Sum-rule bounds on the π polarizability of 3-borylphenol

3-Borylphenol, C₆H₇BO, is the planar ring C(OH)–CH–C(BH₂)–CH–CH–CH, numbered 1 to 6 in that order, with O7 on C1 and B8 on C3. The ring atoms lie on a circle in the yz plane, with z pointing from its centre to C1 and numbers increasing from +z towards +y, and outside bonds are radial (120° angles within substituents, O–H turned towards the next ring atom). It has C1–C2 = 1.41, C2–C3 = 1.41, C3–C4 = 1.41, C4–C5 = 1.40, C5–C6 = 1.40, C6–C1 = 1.40, C1–O7 = 1.35, C3–B8 = 1.54, O–H = 0.97, C–H = 1.09 and B–H = 1.19 Å. Ĥ is the Coulomb Hamiltonian of 8 π electrons (48 more are frozen) in 8 orbitals: π₁² π₂² π₃² π₄² of Hartree–Fock (RHF) in cc-pVDZ, and the 4 virtual π combinations closest to the STO-3G space. Its rounded integrals define a finite-basis problem, not the continuum one. Energies are in Eh, with totals counted from E(RHF) = −330.839 Eh. The Fock levels are π₁ −0.591 (64% on O7), π₂ −0.481 (20% on C4), π₃ −0.347, π₄ −0.313 (29% on C4), π₅ 0.150 (49% on B8), π₆ 0.240 (27% on C5), π₇ 0.312 (38% on B8) and π₈ 0.476 (23% on C3). Percentages are uncertified weights of orbitals on atoms and, below, of vectors in excitations i → a of the RHF determinant (only the largest are listed).

ψ is the lowest of 1764 ¹A′ states (in Cs). An excited state n, at ω above it, has strength s = |⟨n|Y|ψ⟩|², where Y sums the electrons' coordinates. Bound α_yy = 2Σs/ω, and likewise α_zz, in atomic units, from the sums m_k = Σsωᵏ, which are expectation values in ψ, and a sharp floor under ω. Bounds are rounded outwards. Widths are taken from the printed bounds; other table entries, intermediate steps and diagnostics use unrounded values.

Y takes ψ into 1763 excited ¹A′ states, as 27% π₄ → π₅, 24% π₃ → π₆ and 21% π₃ → π₅. The lowest (46% π₄ → π₅) has ω ≥ Δ = 0.223. Both ψ and Δ come from an untimed diagonalization, and are then verified. The sums are m₀ = 5.61398, m₁ = 2.17606, m₂ = 0.894728 and m₃ = 0.400022. Putting every ω at Δ gives Unsöld's α_yy ≤ 2m₀/Δ = 11.228/0.223 ≈ 50.4. The mean is a₁ = m₁/m₀ = 0.38761, so by convexity α_yy ≥ 11.228/0.38761 ≈ 28.9. With the variance b₁² = m₂/m₀ − a₁² ≈ 0.00913, the worst case is a 2×2 matrix with elements a₁, b₁ and a* that has one level at Δ. That needs a* = 0.223 + 0.00913/(0.38761 − 0.223) ≈ 0.2785, so α_yy ≤ 11.228/(0.38761 − 0.00913/0.2785) ≈ 31.7. From m₃ the true element is a₂ ≈ 0.6506, and 11.228/(0.38761 − 0.00913/0.6506) ≈ 30.05 is a lower bound again. In general the sums through m_2k fix k Lanczos steps, and α_yy = 2m₀/(a₁ − b₁²/(a₂ − b₂²/…)). As the derivatives of 1/ω alternate in sign, this is too low when cut off after a_k (Gauss), and too high when closed by the a* that puts a pole at Δ (Radau):
k | a_k | b_k | a* | α_yy ≥ | ≤ | width/middle
1 | 0.3876 | 0.09555 | 0.2785 | 28.9 | 31.7 | 9.2%
2 | 0.6506 | 0.3142 | 0.4883 | 30.05 | 30.58 | 1.7%
3 | 0.8664 | 0.3631 | 0.5717 | 30.29 | 30.42 | 0.43%
4 | 1.183 | 0.4896 | 0.6151 | 30.341 | 30.371 | 0.099%
5 | 1.190 | 0.6456 | 0.9478 | 30.3530 | 30.3629 | 0.033%
6 | 1.618 | 0.7721 | 1.112 | 30.3572 | 30.3609 | 0.012%

The 6 steps take 19 ms. At k = 2, Gauss puts the rounded strengths 5.078 at 0.357 and 0.536 at 0.682, and Radau 0.690 at 0.223, 4.804 at 0.398 and 0.119 at 0.905. The uncertified spectrum's main lines are 1.60 at 0.307 (57% π₃ → π₅), 0.847 at 0.377 (53% π₄ → π₆) and 1.44 at 0.435 (43% π₄ → π₇). Radau's pole at Δ gives 20% of its bound, but the real level only 4.6% of α_yy. The upper side has 41% of the unrounded slack. The oscillator strengths sum to 2m₁ = 4.35, against 8 active electrons.

Z takes ψ into 1763 excited ¹A′ states, as 30% π₄ → π₆, 29% π₃ → π₅ and 12% π₄ → π₇. The lowest (46% π₄ → π₅) has ω ≥ Δ = 0.223. Here m₀ = 5.633, so α_zz ≤ 11.27/0.223 ≈ 50.6, and then:
k | a_k | b_k | a* | α_zz ≥ | ≤ | width/middle
1 | 0.4042 | 0.08852 | 0.2662 | 27.8 | 30.1 | 7.9%
2 | 0.7013 | 0.3074 | 0.4402 | 28.66 | 29.03 | 1.3%
3 | 0.9688 | 0.4614 | 0.6258 | 28.795 | 28.887 | 0.32%
4 | 1.312 | 0.4904 | 0.5734 | 28.827 | 28.849 | 0.076%

By each table's last row, the difference α_yy − α_zz lies in [1.5082, 1.5339], and its sign is settled at k = 2. At a frequency ν < 0.223, 2/ω becomes 1/(ω − ν) + 1/(ω + ν). At k = 6, the ν² coefficient of α_yy lies in [250.6, 251.8], and α_yy(ν) in:
ν | k = 1 | k = 2 | k = 6
0.067 | [29.8, 33.4] | [31.11, 31.90] | [31.533, 31.544]
0.13 | [32.6, 40.0] | [34.4, 36.7] | [35.433, 35.511]
0.2 | [39.4, 88.7] | [43.2, 64.2] | [47.4, 50.5]